Ground-state bootstrap of a Fermi–Pasta–Ulam–Tsingou chain with fixed ends

On the whole of ℝ⁴, with ħ = 1, H = ½(p_x² + p_y² + p_z² + p_w²) + V and
  V = [x² + (y − x)² + (z − y)² + (w − z)² + w²] + [x³ + (y − x)³ + (z − y)³ + (w − z)³ − w³] + 0.5[x⁴ + (y − x)⁴ + (z − y)⁴ + (w − z)⁴ + w⁴].
Bound the ground energy E₀ on both sides.

Bounds, including derived ones, are rounded outwards (lower ones down, upper ones up). Widths and growth factors come from the printed numbers, and keep two significant digits.

Expanded, V = x⁴ − 2x³y + 3x²y² − 2xy³ + y⁴ − 2y³z + 3y²z² − 2yz³ + z⁴ − 2z³w + 3z²w² − 2zw³ + w⁴ + 3x²y − 3xy² + 3y²z − 3yz² + 3z²w − 3zw² + 2x² − 2xy + 2y² − 2yz + 2z² − 2zw + 2w². The ground state is invariant under (x, y, z, w) → (−w, −z, −y, −x). The partial derivatives of V are
  V_x = 4x³ − 6x²y + 6xy² − 2y³ + 6xy − 3y² + 4x − 2y
  V_y = −2x³ + 6x²y − 6xy² + 4y³ − 6y²z + 6yz² − 2z³ + 3x² − 6xy + 6yz − 3z² − 2x + 4y − 2z
  V_z = −2y³ + 6y²z − 6yz² + 4z³ − 6z²w + 6zw² − 2w³ + 3y² − 6yz + 6zw − 3w² − 2y + 4z − 2w
  V_w = −2z³ + 6z²w − 6zw² + 4w³ + 3z² − 6zw − 2z + 4w
Stationarity, ⟨[H, O]⟩ = 0, gives
  O = xp_x: ⟨p_x²⟩ = 4⟨x⁴⟩ − 6⟨x³y⟩ + 6⟨x²y²⟩ − 2⟨xy³⟩ + 6⟨x²y⟩ − 3⟨xy²⟩ + 4⟨x²⟩ − 2⟨xy⟩
  O = yp_y: ⟨p_y²⟩ = −2⟨x³y⟩ + 6⟨x²y²⟩ − 6⟨xy³⟩ + 4⟨y⁴⟩ − 6⟨y³z⟩ + 6⟨y²z²⟩ − 2⟨yz³⟩ + 3⟨x²y⟩ − 6⟨xy²⟩ + 6⟨y²z⟩ − 3⟨yz²⟩ − 2⟨xy⟩ + 4⟨y²⟩ − 2⟨yz⟩
  O = p_x: 4⟨x³⟩ − 6⟨x²y⟩ + 6⟨xy²⟩ − 2⟨y³⟩ + 6⟨xy⟩ − 3⟨y²⟩ + 4⟨x⟩ − 2⟨y⟩ = 0
  O = p_y: −2⟨x³⟩ + 6⟨x²y⟩ − 6⟨xy²⟩ + 4⟨y³⟩ − 6⟨y²z⟩ + 6⟨yz²⟩ − 2⟨z³⟩ + 3⟨x²⟩ − 6⟨xy⟩ + 6⟨yz⟩ − 3⟨z²⟩ − 2⟨x⟩ + 4⟨y⟩ − 2⟨z⟩ = 0
  O = xp_y − yp_x: −2⟨x⁴⟩ + 2⟨x³y⟩ − 2⟨xy³⟩ − 6⟨xy²z⟩ + 6⟨xyz²⟩ − 2⟨xz³⟩ + 2⟨y⁴⟩ + 3⟨x³⟩ − 6⟨x²y⟩ − 6⟨xy²⟩ + 6⟨xyz⟩ − 3⟨xz²⟩ + 3⟨y³⟩ − 2⟨x²⟩ − 2⟨xz⟩ + 2⟨y²⟩ = 0
  O = xp_z − zp_x: −4⟨x³z⟩ + 6⟨x²yz⟩ − 2⟨xy³⟩ − 6⟨xyz²⟩ + 4⟨xz³⟩ − 6⟨xz²w⟩ + 6⟨xzw²⟩ − 2⟨xw³⟩ + 2⟨y³z⟩ + 3⟨xy²⟩ − 12⟨xyz⟩ + 6⟨xzw⟩ − 3⟨xw²⟩ + 3⟨y²z⟩ − 2⟨xy⟩ − 2⟨xw⟩ + 2⟨yz⟩ = 0
So E₀ = ⟨ε⟩, with ε = 3x⁴ − 6x³y + 9x²y² − 6xy³ + 3y⁴ − 6y³z + 9y²z² − 6yz³ + 3z⁴ − 6z³w + 9z²w² − 6zw³ + 3w⁴ + 7.5x²y − 7.5xy² + 7.5y²z − 7.5yz² + 7.5z²w − 7.5zw² + 4x² − 4xy + 4y² − 4yz + 4z² − 4zw + 4w².

Every state has ⟨O†O⟩ ≥ 0, and the ground state also has ⟨O†[H, O]⟩ ≥ 0, as O cannot lower its energy. For O = ∂_x + W, with a polynomial W, these are ⟨P⟩ ≥ 0 and ⟨N⟩ ≥ 0, where
  P = xV_x + W² − W_x, N = ½V_xx − 2WV_x + 0.5|∇W|², and likewise in the other variables.

From above:
  O = ∂_x + 3.4x: N₁ = −27.2x⁴ + 40.8x³y − 40.8x²y² + 13.6xy³ − 40.8x²y + 20.4xy² − 21.2x² + 7.6xy + 3y² + 3y + 7.78
  O = ∂_y + 3.4y: N₂ = 13.6x³y − 40.8x²y² + 40.8xy³ − 27.2y⁴ + 40.8y³z − 40.8y²z² + 13.6yz³ − 20.4x²y + 40.8xy² − 40.8y²z + 20.4yz² + 3x² + 7.6xy − 21.2y² + 7.6yz + 3z² − 3x + 3z + 7.78
  O = ∂_z + 3.4z: N₃ = 13.6y³z − 40.8y²z² + 40.8yz³ − 27.2z⁴ + 40.8z³w − 40.8z²w² + 13.6zw³ − 20.4y²z + 40.8yz² − 40.8z²w + 20.4zw² + 3y² + 7.6yz − 21.2z² + 7.6zw + 3w² − 3y + 3w + 7.78
  O = ∂_w + 3.4w: N₄ = 13.6z³w − 40.8z²w² + 40.8zw³ − 27.2w⁴ − 20.4z²w + 40.8zw² + 3z² + 7.6zw − 21.2w² − 3z + 7.78
  −ε − 0.16N₁ − 0.16N₂ − 0.16N₃ − 0.16N₄ − 0.07V_x − 0.03V_y + 0.03V_z + 0.07V_w = 1.352x⁴ − 2.704x³y + 4.056x²y² − 2.704xy³ + 1.352y⁴ − 2.704y³z + 4.056y²z² − 2.704yz³ + 1.352z⁴ − 2.704z³w + 4.056z²w² − 2.704zw³ + 1.352w⁴ − 0.22x³ + 2.532x²y − 2.532xy² − 0.04y³ + 2.652y²z − 2.652yz² + 0.04z³ + 2.532z²w − 2.532zw² + 0.22w³ − 1.178x² + 1.328xy − 1.268y² + 1.208yz − 1.268z² + 1.328zw − 1.178w² + 0.26x − 0.04y + 0.04z − 0.26w − 4.9792
This is −6.34 plus a sum of squares, whose exact Gram matrix has size 12.
Hence E₀ ≤ 6.34.

Give weight 1 to x, y, z and w and weight 2 to each momentum. Both conditions, for all O up to a total weight, and stationarity, for products of two such O, form a semidefinite program in the moments. Its least and greatest ⟨H⟩ bound E₀, and its duals are checked exactly. The width between the bounds is relative to the zero-point energy, E₀ − min V ≈ 4.44.

constraints | free moments | lower | upper | width | seconds
⟨V⟩ with position moments only | 37 | −0.0001 | none | — | 0.05
weight 2, without ⟨O†[H, O]⟩ ≥ 0 | 33 | 4.05 | none | — | 0.09
weight 2 (19 operators) | 53 | 4.05 | 5.47 | 0.32 | 0.1
weight 3 (55 operators) | 205 | 4.4334 | 4.470 | 0.0082 | 5

Trial states give E₀ ≤ 4.85 (Hartree product) and E₀ ≤ 4.4411 (15 oscillator states a variable). The bootstrap's upper bound passes the first at weight 3.

With constraints left out at weight 3, each bound's distance from the opposite end of the best interval, [4.4334, 4.4411], grows by the factor in brackets:

restriction | lower | upper
no O above weight 2 mixes three variables | 4.4330 (×1.1) | 4.471 (×1.0)
⟨O†O⟩ only without momenta | 2.33 (×270) | 4.93 (×14)
⟨O†[H, O]⟩ ≥ 0 only to weight 2, stationarity kept | 4.05 (×51) | 5.47 (×28)
no O of weight 3 acts on x or w | 4.22 (×29) | 5.09 (×18)
no O of weight 3 acts on y or z | 4.19 (×33) | 5.18 (×20)

The same constraints bound other means. The further columns are uncertified.

mean of | certified at weight 3 | a loose optimum at weight 2, without ⟨O†[H, O]⟩ ≥ 0 | Hartree product state
x | [0.0435, 0.0489] | 0.062 | 0.091
y | [0.0137, 0.0185] | 0.022 | 0.029
x² | [0.2277, 0.2326] | 0.25 | 0.19
y² | [0.2672, 0.2756] | 0.31 | 0.18
xy | [0.0830, 0.0879] | 0.088 | 0.0027
yw | [0.0407, 0.0450] | 0.043 | −0.0027
x⁴ | [0.149, 0.161] | 0.069 | 0.11
p_x² | [1.274, 1.289] | 1.13 | 1.37

O = 0.63x + y + z + 0.63w − 0.11x² − 0.02xy + 0.02zw + 0.11w² has zero mean, ⟨O[H, O]⟩ ≤ 1.3949 and ⟨O²⟩ ≥ 1.2524, so E₁ − E₀ ≤ 1.114 (diagonalization gives 1.104). The variance of x is at least 0.225, so the dipole sum rule makes its polarizability at least 4 × 0.225² ≥ 0.202. The harmonic approximation min V + ½Σω, with min V ≈ 0 and ω ≈ 0.87, 1.66, 2.29, 2.69, gives 3.755, which is provably too low.